At which order in the interaction does each density-matrix bound fail? H₂PSeH, (6e, 6o)

The model geometry is Cs, with these bond lengths in Å: P–Se 2.27; P–H1, P–H2 1.42; Se–H3 1.47. Angles: H1–P–Se 97°, H3–Se–P 93°. Dihedral: H1–P–Se–H3 133°. H is the Coulomb Hamiltonian of 6 electrons in the 6 active orbitals of a ¹A′ CASSCF/cc-pVDZ solution, with 23 inner orbitals (17 a′, 6 a″) kept full. The orbitals listed are the canonical Hartree–Fock orbitals of this H. This finite model is defined by its integrals in double precision, and its lower bounds say nothing about the continuum.

Orbitals (Cs labels; main atomic weights):
1 (a′): σ(P–H); P 3p 46%, H1/H2 1s 39%
2 (a″): σ(P–H); H1/H2 1s 53%, P 3p 44%
3 (a′): σ(P–Se); Se 4p 54%, P 3p 37%
4 (a′): σ*(P–Se); P 3p 41%, Se 4p 40%
5 (a″): σ*(P–H); P 3p 49%, H1/H2 1s 45%
6 (a′): σ*(P–H); H1/H2 1s 51%, P 3p 31%

The determinant Φ with occupations |222000⟩ lies at −2742.2995 hartree. E is H's lowest singlet eigenvalue, in millihartree (mEh) from there, and −E will be called the correlation energy. Now let F be Φ's Fock operator and H(λ) = F + λ(H − F), with integrals again in double precision. E(λ) is its lowest singlet eigenvalue minus ⟨Φ|H(λ)|Φ⟩. How do the lower bounds on E(λ)/λ² depend on λ?

Energy bounds are rounded outwards (lower ones down, upper ones up). The gaps and percentages that follow come from the printed numbers, and are rounded up where marked ≤.

⟨H⟩ is linear in the one- and two-electron density matrices (the moments), so its minimum under conditions that every state obeys is a lower bound, here certified in interval arithmetic. The minimizing moments are called the optimum. With annihilators a, occupations n = a†a and their total N, ⟨B†B⟩ ≥ 0 for any linear combination B of monomials aa (D), a†a† (Q) or a†a (G). For aaa (T1) or a†aa (T2), the three-electron terms cancel in ⟨B†B + BB†⟩ ≥ 0. The moments are spin-invariant, and obey the sum rules ⟨X(N − 6)⟩ = ⟨XS_z⟩ = 0 for X = 1 or a†a.

The orbital energies are −638, −526, −465, 239, 475, 529 mEh. As λ → 0, E/λ² tends to the MP2 energy. In it, moving electrons i,j → a,b gives −c(x² + y² − xy)/Δ, with the repulsion integrals x = (i,a|j,b) and y = (i,b|j,a), the rise Δ in orbital energies, and c = 1, 2 or 4 orderings of the indices. The largest terms are:
1,2 → 5,6: (1,5|2,6) = 56 and (1,6|2,5) = 65, so −4×(56² + 65² − 56×65)/2168 = −6.9
3,3 → 4,4: (3,4|3,4) = 95, so −95²/1408 = −6.4
2,2 → 5,5: (2,5|2,5) = 90, so −90²/2002 = −4.0
1,1 → 6,6: (1,6|1,6) = 81, so −81²/2334 = −2.8
2,2 → 6,6: (2,6|2,6) = 72, so −72²/2110 = −2.5
2,3 → 5,6: (2,5|3,6) = 25 and (2,6|3,5) = 21, so −4×(25² + 21² − 25×21)/1995 = −1.1
1,1 → 5,5: (1,5|1,5) = 48, so −48²/2226 = −1.0
From unrounded integrals, all terms add up to −29.25 (uncertified).

Bounds on E/λ², from above by the numerically exact full-CI state Ψ, with each gap as a share of that correlation energy. Pauli caps each spin orbital at one electron, and – was not solved.
λ | weight of Φ | upper | D+Pauli | DQ | DG | DQG | DQG+T1 | DQG+T1+T2
1/32 | 0.99998 | −29.5644 | −21654 (73143%) | −86.4 (192%) | −31.485 (6.5%) | −30.919 (4.6%) | −29.6558 (0.31%) | –
1/16 | 0.99994 | −29.8846 | −10887 (36330%) | −86.8 (190%) | −31.838 (6.5%) | −31.261 (4.6%) | −29.9739 (0.30%) | –
1/8 | 0.9997 | −30.5469 | −5504 (17918%) | −87.8 (187%) | −32.57 (6.6%) | −31.969 (4.7%) | −30.6328 (0.28%) | −30.5471 (≤ 0.00066%)
1/4 | 0.9988 | −31.9674 | −2815 (8706%) | −89.8 (181%) | −34.14 (6.8%) | −33.490 (4.8%) | −32.0498 (0.26%) | −31.9677 (0.00094%)
1/2 | 0.9943 | −35.2641 | −1473 (4077%) | −94.2 (167%) | −37.80 (7.2%) | −37.026 (5.0%) | −35.3642 (0.28%) | −35.2657 (0.0045%)
1 | 0.964 | −44.5549 | −810 (1718%) | −106.4 (139%) | −48.18 (8.1%) | −47.00 (5.5%) | −44.812 (0.58%) | −44.5707 (0.035%)
2 | 0.464 | −94.553 | −529 (459%) | −331 (250%) | −102.20 (8.1%) | −99.67 (5.4%) | −95.690 (1.2%) | −94.760 (0.22%)
−1/2 | 0.9971 | −25.0346 | −1791 (7054%) | −79.4 (217%) | −26.529 (6.0%) | −26.103 (4.3%) | −25.1630 (0.51%) | −25.0351 (0.0020%)
−1 | 0.991 | −21.9072 | −989 (4414%) | −75.9 (246%) | −23.156 (5.7%) | −22.809 (4.1%) | −22.0629 (0.71%) | −21.9088 (0.0073%)
seconds at λ = 1 | – | – | 0.02 | 0.02 | 0.05 | 0.05 | 0.09 | 0.5

If a gap in E goes as λᵖ, then doubling λ multiplies the gap in E/λ² by 2ᵖ⁻².
conditions | λ | p
D+Pauli | 1/32 to 1/16 | 2 + log₂(10857.1154/21624.4356) = 1.0
DQ | 1/32 to 1/16 | 2 + log₂(56.9154/56.8356) = 2.0
DG | 1/32 to 1/16 | 2 + log₂(1.9534/1.9206) = 2.0
DQG | 1/32 to 1/16 | 2 + log₂(1.3764/1.3546) = 2.0
DQG+T1 | 1/32 to 1/16 | 2 + log₂(0.0893/0.0914) = 2.0
DQG+T1+T2 | 1/2 to 1 | 2 + log₂(0.0158/0.0016) = 5.3
To judge by these couplings: D+Pauli fails already at first order; DQ, DG, DQG and DQG+T1 get the second-order (MP2) term wrong; DQG+T1+T2 has an error that falls much faster than λ².

An eigenvalue is the least value of a condition's mean square over B with coefficients of norm 1. These are uncertified, like the moments below (– if above −10⁻⁵).
λ | 1/8 | 1/4 | 1/2 | 1 | 2 | −1/2 | −1
G at the DQ optimum | −0.0051 | −0.021 | −0.090 | −0.39 | −2.0 | −0.060 | −0.17
T1 at the DQG optimum | −0.00002 | −0.00008 | −0.00041 | −0.0029 | −0.050 | −0.00017 | −0.00053
T2 at the DQG optimum | −0.00003 | −0.00013 | −0.00066 | −0.0044 | −0.075 | −0.00031 | −0.00094

At λ = 1/4, the DQ optimum violates G, for example on orbitals 5, 6 [σ*(P–H)]. Take B₁ = a†₅↑a₆↓ and B₂ = a†₆↑a₅↓.
rounded mean of | Ψ | DQ
B₁†B₁ = (1−n₅↑)n₆↓ = n₆↓ − n₅↑n₆↓ | 0.0002 | −0.0003
B₂†B₂ = n₅↓(1−n₆↑) = n₅↓ − n₅↓n₆↑ | 0.0002 | −0.0003
B₁†B₂ = a†₆↓a₅↑a†₆↑a₅↓ = −a†₆↑a†₆↓a₅↓a₅↑ | −0.0002 | −0.0011
The last column's −0.0003 for B₁ is already impossible, and the cross term makes it worse. For B = B₁ + B₂, ⟨B†B⟩ = −0.0003 − 0.0003 − 2×0.0011 = −0.0028, against 0.0000 in Ψ.

At λ = 1/4, the DQG optimum violates T1, for example on orbitals 2 [σ(P–H)] and 5, 6 [σ*(P–H)]. Take B₁ = a₆↓a₆↑a₂↑ and B₂ = a₅↓a₅↑a₂↑ (braces are anticommutators).
rounded mean of | Ψ | DQG
{B₁†, B₁} = n₂↑n₆↑n₆↓ + (1−n₂↑)(1−n₆↑)(1−n₆↓) = 1 − n₂↑ − n₆↑ − n₆↓ + n₂↑n₆↑ + n₂↑n₆↓ + n₆↑n₆↓ | 0.000286 | 0.000326
{B₂†, B₂} = n₂↑n₅↑n₅↓ + (1−n₂↑)(1−n₅↑)(1−n₅↓) | 0.000135 | 0.000090
{B₁†, B₂} = [n₂↑ + (1−n₂↑)]a†₆↑a†₆↓a₅↓a₅↑ = a†₆↑a†₆↓a₅↓a₅↑ | 0.000185 | 0.000212
In the last column the cross term's size exceeds the Cauchy–Schwarz limit √(0.000326×0.000090) = 0.000171. For B = B₁ − 2B₂, ⟨B†B + BB†⟩ = 0.000326 + 4×0.000090 − 4×0.000212 = −0.000162, against 0.000086 in Ψ.

At λ = 1/4, the DQG optimum violates T2, for example on orbitals 1 [σ(P–H)] and 5, 6 [σ*(P–H)]. Take B₁ = a†₆↓a₅↑a₁↑ and B₂ = a†₅↓a₆↑a₁↑.
rounded mean of | Ψ | DQG
{B₁†, B₁} = n₁↑n₅↑(1−n₆↓) + (1−n₁↑)(1−n₅↑)n₆↓ = n₆↓ + n₁↑n₅↑ − n₁↑n₆↓ − n₅↑n₆↓ | 0.000282 | 0.000365
{B₂†, B₂} = n₁↑(1−n₅↓)n₆↑ + (1−n₁↑)n₅↓(1−n₆↑) | 0.000145 | 0.000089
{B₁†, B₂} = −[n₁↑ + (1−n₁↑)]a†₅↑a†₅↓a₆↓a₆↑ = −a†₅↑a†₅↓a₆↓a₆↑ | −0.000185 | −0.000212
In the last column the cross term's size exceeds the Cauchy–Schwarz limit √(0.000365×0.000089) = 0.000180. For B = B₁ + 2B₂, ⟨B†B + BB†⟩ = 0.000365 + 4×0.000089 − 4×0.000212 = −0.000127, against 0.000122 in Ψ.

At λ = 2, the DQ optimum violates G, for example on orbitals 1 [σ(P–H)], 3 [σ(P–Se)], 4 [σ*(P–Se)] and 6 [σ*(P–H)]. Take B₁ = a†₄↓a₆↓ and B₂ = a†₃↑a₁↑.
rounded mean of | Ψ | DQ
B₁†B₁ = (1−n₄↓)n₆↓ = n₆↓ − n₄↓n₆↓ | 0.138 | −0.059
B₂†B₂ = n₁↑(1−n₃↑) = n₁↑ − n₁↑n₃↑ | 0.213 | −0.062
B₁†B₂ = a†₆↓a₄↓a†₃↑a₁↑ = a†₃↑a†₆↓a₄↓a₁↑ | −0.101 | −0.479
The last column's −0.062 for B₂ is already impossible, and the cross term makes it worse. For B = B₁ + B₂, ⟨B†B⟩ = −0.059 − 0.062 − 2×0.479 = −1.079, against 0.149 in Ψ.

At λ = −1, the DG optimum violates Q, for example on orbitals 1 [σ(P–H)], 3 [σ(P–Se)] and 4 [σ*(P–Se)]. Take B₁ = a†₄↑a†₄↓, B₂ = a†₃↑a†₃↓ and B₃ = a†₁↑a†₁↓.
rounded mean of | Ψ | DG
B₁†B₁ = (1−n₄↑)(1−n₄↓) = 1 − n₄↑ − n₄↓ + n₄↑n₄↓ | 0.9962 | 0.9962
B₂†B₂ = (1−n₃↑)(1−n₃↓) = 1 − n₃↑ − n₃↓ + n₃↑n₃↓ | 0.0026 | 0.0024
B₃†B₃ = (1−n₁↑)(1−n₁↓) = 1 − n₁↑ − n₁↓ + n₁↑n₁↓ | 0.0012 | 0.0009
B₁†B₂ = a₄↓a₄↑a†₃↑a†₃↓ = a†₃↑a†₃↓a₄↓a₄↑ | 0.0491 | 0.0506
B₁†B₃ = a₄↓a₄↑a†₁↑a†₁↓ = a†₁↑a†₁↓a₄↓a₄↑ | 0.0096 | 0.0174
B₂†B₃ = a₃↓a₃↑a†₁↑a†₁↓ = a†₁↑a†₁↓a₃↓a₃↑ | 0.0007 | −0.0008
For B = B₁ − 11B₂ − 9B₃, the last column gives ⟨B†B⟩ = 0.9962 + 121×0.0024 + 81×0.0009 − 22×0.0506 − 18×0.0174 − 198×0.0008 = −0.2253, against 0.2936 in Ψ.

The DQ gap is 17 times the DG gap with repulsion (λ = 1), and 43 times it with attraction (λ = −1).